Three-index conditions on a few orbitals: tropone (C₇H₆O), (8e, 8o)

The model geometry is planar C2v, with these bond lengths in Å: C1–O 1.23; C1–C2, C1–C7 1.46; C2–C3, C6–C7 1.35; C3–C4, C5–C6 1.42; C4–C5 1.36; C2–H1, C7–H6 1.08; C3–H2, C6–H5 1.08; C4–H3, C5–H4 1.08. Angles: C7–C1–C2 121°, C3–C2–C1 131°, H1–C2–C1 111°, H2–C3–C2 116°, H3–C4–C3 115°. H is the Coulomb Hamiltonian of 8 electrons in the 8 natural orbitals of a ¹A₁ CASSCF/6-31G solution, with 24 inner orbitals (14 a₁, 10 b₂) kept full. This finite model is defined by its integrals in double precision, and its lower bounds say nothing about the continuum.

Orbitals (C2v labels; main atomic weights):
1 (b₁): π(C–O, C–C); C3/C6 2p 26%, C4/C5 2p 25%, C2/C7 2p 24%
2 (b₁): π(C1–O, C4–C5); O 2p 34%, C4/C5 2p 33%, C1 2p 24%
3 (a₂): π(C2–C3, C6–C7); C3/C6 2p 53%, C2/C7 2p 41%
4 (b₁): mixed π; C4/C5 2p 34%, C2/C7 2p 31%, O 2p 22%
5 (a₂): mixed π; C4/C5 2p 45%, C2/C7 2p 43%
6 (b₁): π*(C1–O); C3/C6 2p 38%, O 2p 24%, C1 2p 23%
7 (a₂): π*(C–C); C4/C5 2p 49%, C3/C6 2p 35%
8 (b₁): π*(C–O, C–C); C2/C7 2p 35%, C1 2p 33%, C3/C6 2p 17%

The determinant Φ with occupations |22220000⟩ lies at −343.2471 hartree. E is H's lowest singlet eigenvalue, in millihartree (mEh) from there, and −E will be called the correlation energy. On which orbitals must T1 and T2′ be imposed to mend the DQG lower bound?

Energy bounds are rounded outwards (lower ones down, upper ones up). The gaps and percentages that follow come from the printed numbers.

⟨H⟩ is linear in the one- and two-electron density matrices (the moments), so its minimum under conditions that every state obeys is a lower bound, here certified in interval arithmetic. The minimizing moments are called the optimum. With annihilators a, occupations n = a†a and their total N, ⟨B†B⟩ ≥ 0 for any linear combination B of monomials aa (D), a†a† (Q) or a†a (G). For aaa (T1) or a†aa (T2), the three-electron terms cancel in ⟨B†B + BB†⟩ ≥ 0. T2′ is ⟨B†B + CC†⟩ ≥ 0, where C is of type a†aa and B adds single annihilators to it. The moments are spin-invariant, and obey the sum rules ⟨X(N − 8)⟩ = ⟨XS_z⟩ = 0 for X = 1 or a†a.

Full CI (900 ¹A₁ functions) gives a state Ψ with the leading weights |22220000⟩ 0.818, |22202000⟩ 0.021, |22111100⟩ 0.018, |12211010⟩ 0.012, |22200200⟩ 0.011, |21210200⟩ 0.0086 and occupations 1.946, 1.919, 1.906, 1.840, 0.153, 0.128, 0.055, 0.053. Ψ proves E ≤ −126.924 and is numerically exact, so a lower bound's gap to that is its own slack. DQG gives E ≥ −142.91 in 0.2 s, a gap of 15.986 mEh, or 13% of the correlation energy.

Restricted to k orbitals, T1 and T2′ are matrices with one row for each operator, or k(2k² − k + 1) spin-adapted rows. The DQG optimum, with (uncertified) occupations 1.939, 1.913, 1.896, 1.808, 0.176, 0.146, 0.062, 0.059, violates them by over 10⁻⁵ on 1 of the 28 pairs, 19 of the 56 triples and 61 of the 70 quadruples of orbitals. An eigenvalue is the least value of a condition's mean square over B with coefficients of norm 1. Each line below adds the conditions on one of the most violated sets to DQG, or on all sets of a size at once, as separate matrices.
orbitals | rows | lowest eigenvalue | E ≥ | DQG gap closed
{1,7} | 14 | −0.00001 | −142.91 | 0%
{1,2,4} | 48 | −0.0052 | −142.85 | 0.4%
{1,2,7} | 48 | −0.0048 | −142.87 | 0.3%
{1,6,8} | 48 | −0.0031 | −142.88 | 0.2%
{3,4,5,6} | 116 | −0.017 | −142.72 | 1.2%
{2,4,5,6} | 116 | −0.013 | −142.82 | 0.6%
{2,4,6,8} | 116 | −0.0086 | −142.23 | 4.3%
{1,2,4,8} | 116 | −0.0085 | −142.63 | 1.8%
all pairs | 392 | – | −142.91 | 0%
all triples | 2688 | – | −142.71 | 1.3%
all quadruples | 8120 | – | −141.19 | 11%

Now grow the best of those quadruples, 2 [π(C1–O, C4–C5)], 4 [mixed π], 6 [π*(C1–O)] and 8 [π*(C–O, C–C)], by adding each time the orbital that exposes the lowest eigenvalue. The DQG optimum violates T1 on the set. Take B₁ = a₈↑a₄↑a₂↑ and B₂ = a₆↑a₄↑a₂↑ (braces are anticommutators).
rounded mean of | Ψ | DQG
{B₁†, B₁} = n₂↑n₄↑n₈↑ + (1−n₂↑)(1−n₄↑)(1−n₈↑) = 1 − n₂↑ − n₄↑ − n₈↑ + n₂↑n₄↑ + n₂↑n₈↑ + n₄↑n₈↑ | 0.0121 | 0.0108
{B₂†, B₂} = n₂↑n₄↑n₆↑ + (1−n₂↑)(1−n₄↑)(1−n₆↑) | 0.0175 | 0.0039
{B₁†, B₂} = [n₂↑n₄↑ − (1−n₂↑)(1−n₄↑)]a†₈↑a₆↑ = −(1 − n₂↑ − n₄↑)a†₈↑a₆↑ | −0.0082 | −0.0091
In the last column the cross term's size exceeds the Cauchy–Schwarz limit √(0.0108×0.0039) = 0.0065. For B = B₁ + B₂, ⟨B†B + BB†⟩ = 0.0108 + 0.0039 − 2×0.0091 = −0.0035, against 0.0132 in Ψ.
The DQG optimum violates T2′ on the set. Take B₁ = a†₆↓a₈↑a₆↑, B₂ = a†₈↓a₆↑a₄↑ and B₃ = a†₈↓a₈↑a₆↑.
rounded mean of | Ψ | DQG
{B₁†, B₁} = n₆↑(1−n₆↓)n₈↑ + (1−n₆↑)n₆↓(1−n₈↑) = n₆↓ − n₆↑n₆↓ + n₆↑n₈↑ − n₆↓n₈↑ | 0.01766 | 0.01750
{B₂†, B₂} = n₄↑n₆↑(1−n₈↓) + (1−n₄↑)(1−n₆↑)n₈↓ | 0.02790 | 0.01593
{B₃†, B₃} = n₆↑n₈↑(1−n₈↓) + (1−n₆↑)(1−n₈↑)n₈↓ | 0.00926 | 0.00824
{B₁†, B₂} = [n₆↑ + (1−n₆↑)]a†₈↑a†₈↓a₆↓a₄↑ = a†₈↑a†₈↓a₆↓a₄↑ | 0.00096 | −0.00357
{B₁†, B₃} = −[n₆↑n₈↑ − (1−n₆↑)(1−n₈↑)]a†₈↓a₆↓ = (1 − n₆↑ − n₈↑)a†₈↓a₆↓ | −0.01067 | −0.01048
{B₂†, B₃} = −[n₆↑(1−n₈↓) − (1−n₆↑)n₈↓]a†₄↑a₈↑ = −(n₆↑ − n₈↓)a†₄↑a₈↑ | 0.00020 | −0.00423
For B = 2B₁ + B₂ + 3B₃, the last column gives ⟨B†B + BB†⟩ = 4×0.01750 + 0.01593 + 9×0.00824 − 4×0.00357 − 12×0.01048 − 6×0.00423 = −0.00533, against 0.05888 in Ψ. With 116 rows on {2,4,6,8} (0.2 s), E ≥ −142.23: 4.3% of the DQG gap is closed.

Adding orbital 1, 3, 5 or 7 would expose an eigenvalue of −0.013, −0.0066, −0.015 or −0.0057, so 5 [mixed π] is next. With 230 rows on {2,4,5,6,8} (0.3 s), E ≥ −141.97: 5.9% of the DQG gap is closed.

Adding orbital 1, 3 or 7 would expose an eigenvalue of −0.013, −0.020 or −0.015, so 3 [π(C2–C3, C6–C7)] is next. The previous optimum violates T1 on the enlarged set. Take B₁ = a₅↑a₃↑a₂↑, B₂ = a₈↑a₄↑a₂↑ and B₃ = a₆↑a₄↑a₂↑.
rounded mean of | Ψ | optimum
{B₁†, B₁} = n₂↑n₃↑n₅↑ + (1−n₂↑)(1−n₃↑)(1−n₅↑) = 1 − n₂↑ − n₃↑ − n₅↑ + n₂↑n₃↑ + n₂↑n₅↑ + n₃↑n₅↑ | 0.0413 | 0.0427
{B₂†, B₂} = n₂↑n₄↑n₈↑ + (1−n₂↑)(1−n₄↑)(1−n₈↑) | 0.0121 | 0.0091
{B₃†, B₃} = n₂↑n₄↑n₆↑ + (1−n₂↑)(1−n₄↑)(1−n₆↑) | 0.0175 | 0.0080
{B₁†, B₂} = [n₂↑ + (1−n₂↑)]a†₃↑a†₅↑a₈↑a₄↑ = a†₃↑a†₅↑a₈↑a₄↑ | 0.0099 | 0.0134
{B₁†, B₃} = [n₂↑ + (1−n₂↑)]a†₃↑a†₅↑a₆↑a₄↑ = a†₃↑a†₅↑a₆↑a₄↑ | −0.0108 | −0.0012
{B₂†, B₃} = [n₂↑n₄↑ − (1−n₂↑)(1−n₄↑)]a†₈↑a₆↑ = −(1 − n₂↑ − n₄↑)a†₈↑a₆↑ | −0.0082 | −0.0075
For B = B₁ − 3B₂ − 2B₃, the last column gives ⟨B†B + BB†⟩ = 0.0427 + 9×0.0091 + 4×0.0080 − 6×0.0134 + 4×0.0012 − 12×0.0075 = −0.0090, against 0.1056 in Ψ. With 402 rows on {2,3,4,5,6,8} (0.7 s), E ≥ −140.23: 17% of the DQG gap is closed.

Adding orbital 1 or 7 would expose an eigenvalue of −0.017 or −0.018, so 7 [π*(C–C)] is next. The previous optimum violates T2′ on the enlarged set. Take B₁ = a†₈↓a₇↑a₆↑, B₂ = a†₇↓a₈↑a₆↑ and B₃ = a†₇↓a₇↑a₅↑.
rounded mean of | Ψ | optimum
{B₁†, B₁} = n₆↑n₇↑(1−n₈↓) + (1−n₆↑)(1−n₇↑)n₈↓ = n₈↓ + n₆↑n₇↑ − n₆↑n₈↓ − n₇↑n₈↓ | 0.0133 | 0.0176
{B₂†, B₂} = n₆↑(1−n₇↓)n₈↑ + (1−n₆↑)n₇↓(1−n₈↑) | 0.0203 | 0.0088
{B₃†, B₃} = n₅↑n₇↑(1−n₇↓) + (1−n₅↑)(1−n₇↑)n₇↓ | 0.0085 | 0.0045
{B₁†, B₂} = −[n₆↑ + (1−n₆↑)]a†₇↑a†₇↓a₈↓a₈↑ = −a†₇↑a†₇↓a₈↓a₈↑ | −0.0024 | −0.0038
{B₁†, B₃} = −[n₇↑ + (1−n₇↑)]a†₆↑a†₇↓a₈↓a₅↑ = −a†₆↑a†₇↓a₈↓a₅↑ | −0.0042 | −0.0057
{B₂†, B₃} = [(1−n₇↓) + n₇↓]a†₆↑a†₈↑a₇↑a₅↑ = a†₆↑a†₈↑a₇↑a₅↑ | −0.0002 | −0.0058
For B = B₁ + B₂ + 2B₃, the last column gives ⟨B†B + BB†⟩ = 0.0176 + 0.0088 + 4×0.0045 − 2×0.0038 − 4×0.0057 − 4×0.0058 = −0.0092, against 0.0452 in Ψ. With 644 rows on {2,3,4,5,6,7,8} (1.4 s), E ≥ −137.03: 37% of the DQG gap is closed.

Orbital 1 [π(C–O, C–C)] comes last. The previous optimum violates T1 on the enlarged set. Take B₁ = a₇↑a₅↑a₂↑, B₂ = a₆↑a₅↑a₃↑, B₃ = a₈↑a₅↑a₃↑ and B₄ = a₇↑a₅↑a₁↑.
rounded mean of | Ψ | optimum
{B₁†, B₁} = n₂↑n₅↑n₇↑ + (1−n₂↑)(1−n₅↑)(1−n₇↑) = 1 − n₂↑ − n₅↑ − n₇↑ + n₂↑n₅↑ + n₂↑n₇↑ + n₅↑n₇↑ | 0.0236 | 0.0200
{B₂†, B₂} = n₃↑n₅↑n₆↑ + (1−n₃↑)(1−n₅↑)(1−n₆↑) | 0.0140 | 0.0174
{B₃†, B₃} = n₃↑n₅↑n₈↑ + (1−n₃↑)(1−n₅↑)(1−n₈↑) | 0.0170 | 0.0157
{B₄†, B₄} = n₁↑n₅↑n₇↑ + (1−n₁↑)(1−n₅↑)(1−n₇↑) | 0.0117 | 0.0069
{B₁†, B₂} = [n₅↑ + (1−n₅↑)]a†₂↑a†₇↑a₆↑a₃↑ = a†₂↑a†₇↑a₆↑a₃↑ | 0.0022 | 0.0041
{B₁†, B₃} = [n₅↑ + (1−n₅↑)]a†₂↑a†₇↑a₈↑a₃↑ = a†₂↑a†₇↑a₈↑a₃↑ | −0.0001 | −0.0015
{B₁†, B₄} = [n₅↑n₇↑ − (1−n₅↑)(1−n₇↑)]a†₂↑a₁↑ = −(1 − n₅↑ − n₇↑)a†₂↑a₁↑ | 0.0094 | 0.0076
{B₂†, B₃} = [n₃↑n₅↑ − (1−n₃↑)(1−n₅↑)]a†₆↑a₈↑ = −(1 − n₃↑ − n₅↑)a†₆↑a₈↑ | 0.0080 | 0.0083
{B₂†, B₄} = [n₅↑ + (1−n₅↑)]a†₃↑a†₆↑a₇↑a₁↑ = a†₃↑a†₆↑a₇↑a₁↑ | −0.0044 | −0.0065
{B₃†, B₄} = [n₅↑ + (1−n₅↑)]a†₃↑a†₈↑a₇↑a₁↑ = a†₃↑a†₈↑a₇↑a₁↑ | 0.0038 | 0.0039
For B = B₁ − B₂ + B₃ − 2B₄, the last column gives ⟨B†B + BB†⟩ = 0.0200 + 0.0174 + 0.0157 + 4×0.0069 − 2×0.0041 − 2×0.0015 − 4×0.0076 − 2×0.0083 − 4×0.0065 − 4×0.0039 = −0.0191, against 0.0104 in Ψ.
The previous optimum violates T2′ on the enlarged set. Take B₁ = a†₄↓a₄↑a₂↑, B₂ = a†₂↓a₄↑a₁↑ and B₃ = a†₁↓a₄↑a₂↑.
rounded mean of | Ψ | optimum
{B₁†, B₁} = n₂↑n₄↑(1−n₄↓) + (1−n₂↑)(1−n₄↑)n₄↓ = n₄↓ + n₂↑n₄↑ − n₂↑n₄↓ − n₄↑n₄↓ | 0.0258 | 0.0282
{B₂†, B₂} = n₁↑(1−n₂↓)n₄↑ + (1−n₁↑)n₂↓(1−n₄↑) | 0.0191 | 0.0130
{B₃†, B₃} = (1−n₁↓)n₂↑n₄↑ + n₁↓(1−n₂↑)(1−n₄↑) | 0.0140 | 0.0111
{B₁†, B₂} = −[n₄↑ + (1−n₄↑)]a†₂↑a†₂↓a₄↓a₁↑ = −a†₂↑a†₂↓a₄↓a₁↑ | −0.0060 | −0.0052
{B₁†, B₃} = −[n₂↑n₄↑ − (1−n₂↑)(1−n₄↑)]a†₁↓a₄↓ = (1 − n₂↑ − n₄↑)a†₁↓a₄↓ | −0.0087 | −0.0078
{B₂†, B₃} = −[n₄↑ + (1−n₄↑)]a†₁↑a†₁↓a₂↓a₂↑ = −a†₁↑a†₁↓a₂↓a₂↑ | −0.0065 | −0.0109
For B = B₁ + 2B₂ + 2B₃, the last column gives ⟨B†B + BB†⟩ = 0.0282 + 4×0.0130 + 4×0.0111 − 4×0.0052 − 4×0.0078 − 8×0.0109 = −0.0146, against 0.0474 in Ψ. With 968 rows on {1,2,3,4,5,6,7,8} (3.5 s), E ≥ −127.576: 96% of the DQG gap is closed, and 0.652 mEh (0.51% of the correlation energy) is left.

Leaving one orbital out loses part of the full gain, from DQG to T1 and T2′ on all orbitals:
orbital | occupation in Ψ | E ≥ | share of the full gain lost
1 [π(C–O, C–C)] | 1.946 | −137.03 | 62%
2 [π(C1–O, C4–C5)] | 1.919 | −137.13 | 62%
3 [π(C2–C3, C6–C7)] | 1.906 | −136.40 | 58%
4 [mixed π] | 1.840 | −137.39 | 64%
5 [mixed π] | 0.153 | −135.08 | 49%
6 [π*(C1–O)] | 0.128 | −137.40 | 64%
7 [π*(C–C)] | 0.055 | −134.78 | 47%
8 [π*(C–O, C–C)] | 0.053 | −135.54 | 52%